Bounds on Be₂H⁷⁺ (equilateral triangle, R = 1.5 bohr) carried over from other molecules

Two electrons move in the continuum around fixed nuclei: Be(1), Be(2) and H form an equilateral triangle of side R, where R = 1.5. In atomic units Ĥ = h₁ + h₂ + 1/r₁₂, with h = −∇²/2 − 4/r_Be(1) − 4/r_Be(2) − 1/r_H. Energies omit the nuclear repulsion, 2·4/1.5 + 16/1.5 = 16. The point group is C2v, with Be(1) at (0, 0.75, −0.14), Be(2) at (0, −0.75, −0.14) and H at (0, 0, 1.15). How well do certified results for other charges and sizes bound the energy E of its lowest singlet and triplet, with no new integral?

Bounds are rounded outwards (lower ones down, upper ones up), with L/κ and its weighted sum rounded down. Percentages come from the printed numbers.

Let another molecule have the certified lower bound L, and fit on some of these centres when enlarged κ times. Scaling gives κT − ΣZ/r + 1/r₁₂ ≥ L/κ with its charges Z, where T is the kinetic energy. Averaging over equivalent placings shares those charges out. From a library of solved molecules of comparable charge and size, a linear program picks some, with weights w that use no more repulsion than Ĥ has (Σw ≤ 1), and leave a share t = 1 − Σwκ ≥ 0 of T. If charges totalling z are still missing, they and tT are bounded like a hydrogenic atom, which costs z²/t for singlets and 5z²/(8t) for triplets. Then E is at least Σ wL/κ less that cost. Each row names a molecule, its charges and the centres that it is put on, and κ is the first two centres' distance here over that in the molecule (rounded up if irrational).

singlets of diatomics | L | κ | Z at Be(1) | Z at H | L/κ | w
Li₂⁴⁺ (3, 3) on Be(1), Be(2) | −11.539 | 1.5/2 = 0.75 | 3 | 0 | −15.386 | 5/9
C₂¹⁰⁺ (6, 6) on Be(1), Be(2) | −44.857 | 1.5/1.25 = 1.2 | 6 | 0 | −37.381 | 1/9
C₂¹⁰⁺ (6, 6) on Be(1), H | −44.857 | 1.5/1.25 = 1.2 | 3 | 6 | −37.381 | 1/6
N₂¹²⁺ (7, 7) on Be(1), Be(2) | −62.137 | 1.5/1 = 1.5 | 7 | 0 | −41.425 | 1/6
weighted sum |  | 1 | 4 | 1 | −25.8356 | 1

No charge is missing, so E ≥ −25.8356.

singlets of up to three centres | L | κ | Z at Be(1) | Z at H | L/κ | w
B₂⁸⁺ (5, 5) on Be(1), Be(2) | −32.327 | 1.5/1.25 = 1.2 | 5 | 0 | −26.940 | 0.25
N₂¹²⁺ (7, 7) on Be(1), Be(2) | −62.137 | 1.5/1 = 1.5 | 7 | 0 | −41.425 | 1/12
Li₂H⁵⁺ (3, 3, 1) on Be(1), Be(2), H | −12.553 | 1.5/2 = 0.75 | 3 | 1 | −16.738 | 0.5
Be₂Li⁹⁺ (4, 4, 3) on Be(1), Be(2), H | −26.987 | 1.5/1.25 = 1.2 | 4 | 3 | −22.490 | 1/6
weighted sum |  | 1 | 4 | 1 | −22.3045 | 1

No charge is missing, so E ≥ −22.3045. From above, the library's best singlet trial function for this shape, that of Li₂H⁵⁺ (3, 3, 1) on Be(1), Be(2), H, with κ = 0.75, has T ≤ 8.701, 1/r₁₂ ≤ 0.548 and Σ1/r ≥ 3.463 at Be(1)/Be(2) and 1.019 at H, so E ≤ 8.701/0.75² + (0.548 − 8·3.463 − 1.019)/0.75 ≤ −22.098.

triplets of diatomics | L | κ | Z at Be(1) | Z at H | L/κ | w
Li₂⁴⁺ (3, 3) on Be(1), Be(2) | −11.508 | 1.5/2 = 0.75 | 3 | 0 | −15.344 | 5/9
C₂¹⁰⁺ (6, 6) on Be(1), Be(2) | −44.837 | 1.5/1.25 = 1.2 | 6 | 0 | −37.365 | 1/9
C₂¹⁰⁺ (6, 6) on Be(1), H | −44.837 | 1.5/1.25 = 1.2 | 3 | 6 | −37.365 | 1/6
N₂¹²⁺ (7, 7) on Be(1), Be(2) | −62.065 | 1.5/1 = 1.5 | 7 | 0 | −41.377 | 1/6
weighted sum |  | 1 | 4 | 1 | −25.7998 | 1

No charge is missing, so E ≥ −25.7998.

triplets of up to three centres | L | κ | Z at Be(1) | Z at H | L/κ | w
B₂⁸⁺ (5, 5) on Be(1), Be(2) | −32.235 | 1.5/1.25 = 1.2 | 5 | 0 | −26.863 | 10/33
NC¹¹⁺ (7, 6) on Be(1), Be(2) | −54.574 | 1.5/1 = 1.5 | 6.5 | 0 | −36.383 | 2/33
Li₂H⁵⁺ (3, 3, 1) on Be(1), Be(2), H | −12.518 | 1.5/2 = 0.75 | 3 | 1 | −16.691 | 6/11
B₃¹³⁺ (5, 5, 5) on Be(1), Be(2), H | −44.750 | 1.5/1 = 1.5 | 5 | 5 | −29.834 | 1/11
weighted sum |  | 1 | 4 | 1 | −22.1617 | 1

No charge is missing, so E ≥ −22.1617. From above, the library's best triplet trial function for this shape, that of Li₂H⁵⁺ (3, 3, 1) on Be(1), Be(2), H, with κ = 0.75, has T ≤ 9.001, 1/r₁₂ ≤ 0.516 and Σ1/r ≥ 3.503 at Be(1)/Be(2) and 1.014 at H, so E ≤ 9.001/0.75² + (0.516 − 8·3.503 − 1.014)/0.75 ≤ −22.027.

Solving this system directly shows the losses. In brackets is each bound's distance from the direct upper bound, relative to the ionization energy (the ion's ground energy, from a separate trial function, less this level's upper bound: −11.541 + 22.109 = 10.568 for ¹A₁, −11.541 + 22.031 = 10.490 for ³B₂):

spin | direct enclosure | direct, without electron repulsion | carried lower bounds | carried upper bound
singlet | [−22.109873, −22.109846] | −23.088 (9.3%) | −25.8356 (35%), −22.3045 (1.8%) | −22.098 (0.11%)
triplet | [−22.0316505, −22.0316328] | −22.732 (6.7%) | −25.7998 (36%), −22.1617 (1.2%) | −22.027 (0.044%)